A sum of squares for the transverse-field Ising model on two triangles that share a side

Each site has a spin ½ with Pauli matrices X, Y, Z, and a string is a product of these. Enclose the lowest eigenvalue E₀ of
  (a) H = −2Z₁Z₂ − 4Z₁Z₃ − 4Z₂Z₃ − 2Z₂Z₄ − 4Z₃Z₄ − 4X₁ − 3X₂ − X₃ − 4X₄
  (b) H = 2Z₁Z₂ + 2Z₁Z₃ + Z₂Z₃ + 2Z₂Z₄ + 2Z₃Z₄ − 2X₁ − X₂ − X₃ − 2X₄

Bounds are rounded outwards (lower ones down, upper ones up). Unless stated otherwise, percentages come from the rounded numbers as printed.

(a) Giving each term its own lowest eigenvalue, E₀ ≥ −28. The aim is to write the energy as a constant plus squares A†A, whose means cannot be negative. H is unchanged by the site permutation (1 4). Average the ground state over the group that this generates, and write ≃ between operators that then have equal means. Then H ≃ −4Z₁Z₂ − 8Z₁Z₃ − 4Z₂Z₃ − 8X₁ − 3X₂ − X₃. In A†A, two strings with real coefficients leave a cross term only if they commute, and a relative factor i reverses that. Take
  A₁ = 8 − 2Z₁Z₂ − 5Z₁Z₃ − 5X₁
    A₁² = 118 − 32Z₁Z₂ − 80Z₁Z₃ − 80X₁ + 20Z₂Z₃
  A₂ = 4Z₁Z₃ − 4Z₂Z₃ + 2X₃ + 3iY₂Z₃
    A₂†A₂ = 45 − 32Z₁Z₂ − 24X₂ + 12Y₂Y₃
  A₃ = 6Z₂ − 5Z₃ − 2iY₂ + iY₃
    A₃†A₃ = 66 − 60Z₂Z₃ − 24X₂ − 10X₃ − 4Y₂Y₃
Let W = 4A₁² + A₂†A₂ + 4A₃†A₃, and compare it with the energy term by term:
operator | coefficient in W | in 40H
Z₁Z₂ | 4·(−32) − 32 = −160 | −160
Z₁Z₃ | 4·(−80) = −320 | −320
Z₂Z₃ | 4·20 + 4·(−60) = −160 | −160
X₁ | 4·(−80) = −320 | −320
X₂ | −24 + 4·(−24) = −120 | −120
X₃ | 4·(−10) = −40 | −40
Y₂Y₃ | 12 + 4·(−4) = −4 | 0
1 | 4·118 + 45 + 4·66 = 781 | 0
So 40H ≃ W − 781 + 4Y₂Y₃. As ⟨W⟩ ≥ 0 and no string's mean exceeds 1 in size, E₀ ≥ (−781 − 4)/40 = −157/8 = −19.625.

For an upper bound, start from the state with X₁ = X₂ = X₃ = X₄ = 1. With c = cos θ and s = sin θ, U = exp(iθG/2) has U†PU = cP + i·sPG if P anticommutes with G. Apply U in turn for
  G = Z₂Y₃, c₁ = 21/29, s₁ = 20/29
  G = Z₃Y₄, c₂ = 3/5, s₂ = 4/5
  G = Y₁Z₃, c₃ = 3/5, s₃ = 4/5
  G = Y₂Z₃, c₄ = 12/13, s₄ = 5/13
Only products of the fixed strings have nonzero means in the starting state, so ⟨Z₁Z₂⟩ = s₁s₃c₄ + c₁s₃s₄ = 276/377, ⟨Z₁Z₃⟩ = s₃ = 4/5, ⟨Z₂Z₃⟩ = s₁c₄ + c₁s₄ = 345/377, ⟨Z₂Z₄⟩ = s₁s₂c₄ + c₁s₂s₄ = 276/377, ⟨Z₃Z₄⟩ = s₂ = 4/5, ⟨X₁⟩ = c₃ = 3/5, ⟨X₂⟩ = c₁c₄ − s₁s₄ = 152/377, ⟨X₃⟩ = c₁c₂c₃c₄ − s₁c₂c₃s₄ = 1368/9425, ⟨X₄⟩ = c₂ = 3/5. This gives ⟨H⟩ = −2·(276/377) − 4·(4/5) − 4·(345/377) − 2·(276/377) − 4·(4/5) − 4·(3/5) − 3·(152/377) − 1368/9425 − 4·(3/5) ≤ −19.1435.

Hence −19.625 ≤ E₀ ≤ −19.1435, a gap of 2.5% of the trial energy's depth below the spectrum's mean (at 0). Numerically (uncertified) E₀ ≈ −19.2412, so the lower bound has 80% of the slack. Of the unrounded lower bound's slack in the ground state, in shares rounded to add up, the squares in turn hold 17%, 48%, 16%, and the leftover terms 19%.

(b) Term by term, E₀ ≥ −15. H is unchanged by the site permutations (1 4) and (2 3). Average the ground state over the group that these generate, and write ≃ between operators that then have equal means. Then H ≃ 8Z₁Z₂ + Z₂Z₃ − 4X₁ − 2X₂. Take
  A₁ = 8 + 3Z₁Z₂ − 2Z₂Z₃ − 10X₂ + 6iY₂Z₄
    A₁†A₁ = 213 + 48Z₁Z₂ − 32Z₂Z₃ − 160X₂ − 12Z₁Z₃ + 36Z₁X₂Z₄ − 24X₂Z₃Z₄ + 120Z₂Z₄ ≃ 213 + 156Z₁Z₂ − 32Z₂Z₃ − 160X₂ + 36Z₁X₂Z₄ − 24Z₁Z₂X₃
  A₂ = 4 + 4Z₂Z₃ + Z₂Z₄ + 10Z₃Z₄ + 2X₄ − iZ₁Y₃ + iZ₂Y₃ − 8iZ₃Y₄
    A₂†A₂ = 203 + 52Z₂Z₃ + 88Z₂Z₄ + 120Z₃Z₄ − 144X₄ − 8Z₁Z₂X₃ + 8X₃ − 20Z₁X₃Z₄ + 20Z₂X₃Z₄ − 2Z₁Z₂ ≃ 203 + 52Z₂Z₃ + 206Z₁Z₂ − 144X₁ + 12Z₁Z₂X₃ + 8X₂ − 20Z₁X₂Z₄
Let W = A₁†A₁ + 2A₂†A₂:
operator | in W | in 72H
Z₁Z₂ | 156 + 2·206 = 568 | 576
Z₂Z₃ | −32 + 2·52 = 72 | 72
X₁ | 2·(−144) = −288 | −288
X₂ | −160 + 2·8 = −144 | −144
Z₁X₂Z₄ | 36 + 2·(−20) = −4 | 0
Z₁Z₂X₃ | −24 + 2·12 = 0 | 0
1 | 213 + 2·203 = 619 | 0
So 72H ≃ W − 619 + 8Z₁Z₂ + 4Z₁X₂Z₄. Thus E₀ ≥ (−619 − 8 − 4)/72 = −631/72 ≥ −8.7639.

For an upper bound, start from the state with X₁ = X₂ = X₃ = X₄ = 1. Apply U in turn for
  G = Z₃Y₄, c₁ = 4/5, s₁ = −3/5
  G = Y₁Z₃, c₂ = 4/5, s₂ = −3/5
  G = Y₂Z₄, c₃ = 4/5, s₃ = −3/5
  G = Y₁Z₂, c₄ = 12/13, s₄ = −5/13
Then ⟨Z₁Z₂⟩ = s₁s₂s₃c₄ + c₂s₄ = −824/1625, ⟨Z₁Z₃⟩ = s₂c₄ + s₁c₂s₃s₄ = −216/325, ⟨Z₂Z₃⟩ = s₁s₃ = 9/25, ⟨Z₂Z₄⟩ = s₃ = −3/5, ⟨Z₃Z₄⟩ = s₁ = −3/5, ⟨X₁⟩ = c₂c₄ − s₁s₂s₃s₄ = 213/325, ⟨X₂⟩ = c₃c₄ = 48/65, ⟨X₃⟩ = c₁c₂ = 16/25, ⟨X₄⟩ = c₁c₃ = 16/25. This gives ⟨H⟩ = 2·(−824/1625) + 2·(−216/325) + 9/25 + 2·(−3/5) + 2·(−3/5) − 2·(213/325) − 48/65 − 16/25 − 2·(16/25) ≤ −8.3526.

Hence −8.7639 ≤ E₀ ≤ −8.3526, a gap of 4.9% of the trial energy's depth below the spectrum's mean (at 0). Numerically E₀ ≈ −8.5826, so the upper bound has 56% of the slack. The squares hold 30%, 15%, and the leftover terms 55%.